A donor in a flat parabolic dot

The confinement has ω_x = 0.25 and ω_y = 2. In effective atomic units and without spin, H = ½p² + 0.03125x² + 2y² − 1/r. Enclose E, the lowest level with even parity under x → −x and even parity under y → −y, in the 2D continuum.

Bounds, including intermediate ones, are rounded outwards (lower ones down, upper ones up), and each ε up to which W ≥ 0 is proved is rounded down. Gaps and percentages come from the printed numbers.

Expanded, H = H₀ − 1/r with H₀ = ½p² + 0.03125x² + 2y². Its normal modes have Ω = 0.25 along x; Ω = 2 along y. So its spectrum in the sector starts at E₀ = 1.125.

Dropping the harmonic terms leaves the Coulomb level n = 1/2, so E ≥ −2. Giving 0.465p² to the attraction puts its level n = 1/2 at −2/0.93. Then H₀ − 0.465p² starts at 1.125·√0.07 ≥ 0.297. Together, E ≥ −1.854. From above, the trial function e^(−λr) with n, abs(m) = 1/2, 0 has ⟨H⟩ = 0.5λ² − 2λ + (195/128)/λ², and λ = 2.3 gives E ≤ −1.667.

To prove E ≥ ε, show that H − ε has no negative eigenvalue. For a share t of the kinetic energy, write H − ε = [t(p² + λ²)/2 − 1/r] + W. The bracket is diagonal in the Sturmians, which are Coulomb functions with the common exponent λ and ⟨1/r⟩ = 1. Its entries are tλn − 1, with n = radial nodes + |m| + ½, so only the first few are negative. If W ≥ 0, then W ≥ WP(PWP)⁻¹PW for any projector P (Aronszajn), and with P on a few Sturmians that leaves a finite matrix. For one function φ, with w = ⟨s, Wφ⟩ on each Sturmian s, the determinant changes sign, so that one negative eigenvalue is lifted, if ⟨φ, Wφ⟩ + Σw²/(tλn − 1) < 0. Sturmians left out of a table have w = 0.

Take t = 0.736, λ = 2.5 and ε = −1.724. Then H₀ − 0.368p² starts at 1.125·√0.264 ≥ 0.57803. That is at least ε + tλ²/2 = 0.576, so W ≥ 0. For the single Sturmian φ with n, abs(m) = 1/2, 0,
  Wφ = [0.33/r − 1.401 + 0.03125x² + 2y²]φ.
The table has each operator's element between s and φ at λ = 1. By scaling, w is their sum with the weights −1.401/2.5 = −0.5604, 0.03125/2.5³ = 0.002 and 2/2.5³ = 0.128, plus 0.33 for s = φ.
s (n, abs(m)) | overlap | x² | y² | w | tλn − 1 | w²/(tλn − 1)
1/2, 0 | 1/2 | 3/8 | 3/8 | 0.09855 | −0.08 | −0.1214
3/2, 0 | −1/2 | −9/8 | −9/8 | 0.1340 | 1.76 | 0.01020
5/2, 0 | 0 | 9/8 | 9/8 | 0.1463 | 3.6 | 0.005945
5/2, 2 | 0 | 5√3/8 | −5√3/8 | −0.1364 | 3.6 | 0.005168
7/2, 0 | 0 | −3/8 | −3/8 | −0.04875 | 5.44 | 4.4e-4
7/2, 2 | 0 | −√15/8 | √15/8 | 0.06100 | 5.44 | 6.8e-4
The last column and ⟨φ, Wφ⟩ = 0.09855 add up to −4.2e-4 < 0. That lifts the bracket's only negative entry, so E ≥ −1.724.

A mixture φ = Σ c·s does better, at t = 0.96, λ = 2 and ε = −1.72. Then H₀ − 0.48p² starts at 1.125·√0.04 ≥ 0.22500. That covers ε + tλ²/2 = 0.2. With ⟨X⟩ for ⟨s, Xφ⟩ at λ = 2,
  w = ⟨s, Wφ⟩ = 0.08·n·c − 0.28⟨1⟩ + 0.03125⟨x²⟩ + 2⟨y²⟩.
s (n, abs(m)) | c | ⟨1⟩ | ⟨x²⟩ | ⟨y²⟩ | w | tλn − 1 | w²/(tλn − 1)
1/2, 0 | 10 | 2.250 | 0.3281 | 0.3281 | 0.4365 | −0.04 | −4.763
3/2, 0 | 1 | −1.750 | −0.7969 | −0.7969 | −1.009 | 1.88 | 0.5415
5/2, 0 | 0 | −0.5000 | 0.4219 | 0.4219 | 0.9970 | 3.8 | 0.2616
5/2, 2 | 0 | 0 | 0.6766 | −0.6766 | −1.332 | 3.8 | 0.4669
7/2, 0 | 0 | 0 | 0.2344 | 0.2344 | 0.4761 | 5.72 | 0.03963
7/2, 2 | 0 | 0 | 0.06052 | −0.06052 | −0.1191 | 5.72 | 0.0025
9/2, 0 | 0 | 0 | −0.1875 | −0.1875 | −0.3809 | 7.64 | 0.019
9/2, 2 | 0 | 0 | −0.2096 | 0.2096 | 0.4127 | 7.64 | 0.022
Here Σ cw = 3.356 and the last column sums to −3.410. Their total is negative, so E ≥ −1.72.

Now P takes all Sturmians with n ≤ N. The upper bound is Rayleigh–Ritz's in the same shells, with its own λ, and both are checked in interval arithmetic.
N | functions | λ | t | lower | upper | gap/binding | seconds, given λ
1/2 | 1 | 2.6 | 0.693 | −1.723 | −1.667 | 0.020 | 0.02
3/2 | 2 | 3.5 | 0.42 | −1.7197 | −1.689 | 0.011 | 0.01
5/2 | 4 | 2.7 | 0.65 | −1.7131 | −1.7100 | 0.0011 | 0.01
9/2 | 9 | 3 | 0.548 | −1.712127 | −1.71193 | 6.9e-5 | 0.03
13/2 | 16 | 4 | 0.329 | −1.712054 | −1.7120361 | 6.3e-6 | 0.03
19/2 | 30 | 4 | 0.329 | −1.71204134 | −1.71204109 | 8.8e-8 | 0.04
The binding energy obeys 2.83704109 ≤ E₀ − E ≤ 2.83704134, and relative gaps use its lower end. The earlier lower bounds fall short of the best upper one by 10% (free atom), 5.0% (shared kinetic energy), 0.42% (one-function projection) and 0.28% (mixture).

Perturbation theory from −2 adds 195/512 at first order, and −0.1602 (|m| = 0) and −0.08043 (|m| = 2) at second order. Its total, −1.860, is below the best lower bound by 5.2% of the binding energy.

At N = 9/2 and λ = 3, a small t leaves more Sturmians with tλn < 1, and a large t makes W ≥ 0 fail sooner:
t | 1/(tλ) | W ≥ 0 is proved up to ε = | lower
0.05 | 6.67 | 0.871 | none found
0.1 | 3.33 | 0.617 | −1.7152
0.3 | 1.11 | −0.409 | −1.71245
0.548 | 0.608 | −1.710 | −1.712127
0.77 | 0.433 | −2.926 | −2.93

The best Ritz function's moments (uncertified), with the first trial's in brackets, are ⟨1/r⟩ ≈ 4.39 (4.60), ⟨x²⟩ ≈ 0.158 (0.142) and ⟨y²⟩ ≈ 0.118 (0.142). The weights of abs(m) = 0, 2 and 4 are 0.9961, 0.0038 and 6.0e-5.

Other levels, bounded the same way:
sector | level | lower | upper | level − E ≥ | ≤
odd in x, even in y | 1 | 0.7236 | 0.7237 | 2.4356 | 2.4358
even in x, odd in y | 1 | 2.0755 | 2.0756 | 3.7875 | 3.7877
odd in x, odd in y | 1 | 2.8351 | 2.8352 | 4.5471 | 4.5473

Varying a factor on the confining frequencies:
factor | E₀ | binding at least | at most
0.3 | 0.3375 | 2.3048 | 2.3049
0.7 | 0.7875 | 2.6313 | 2.6314
1 | 1.125 | 2.8370 | 2.8371
1.4 | 1.575 | 3.0770 | 3.0771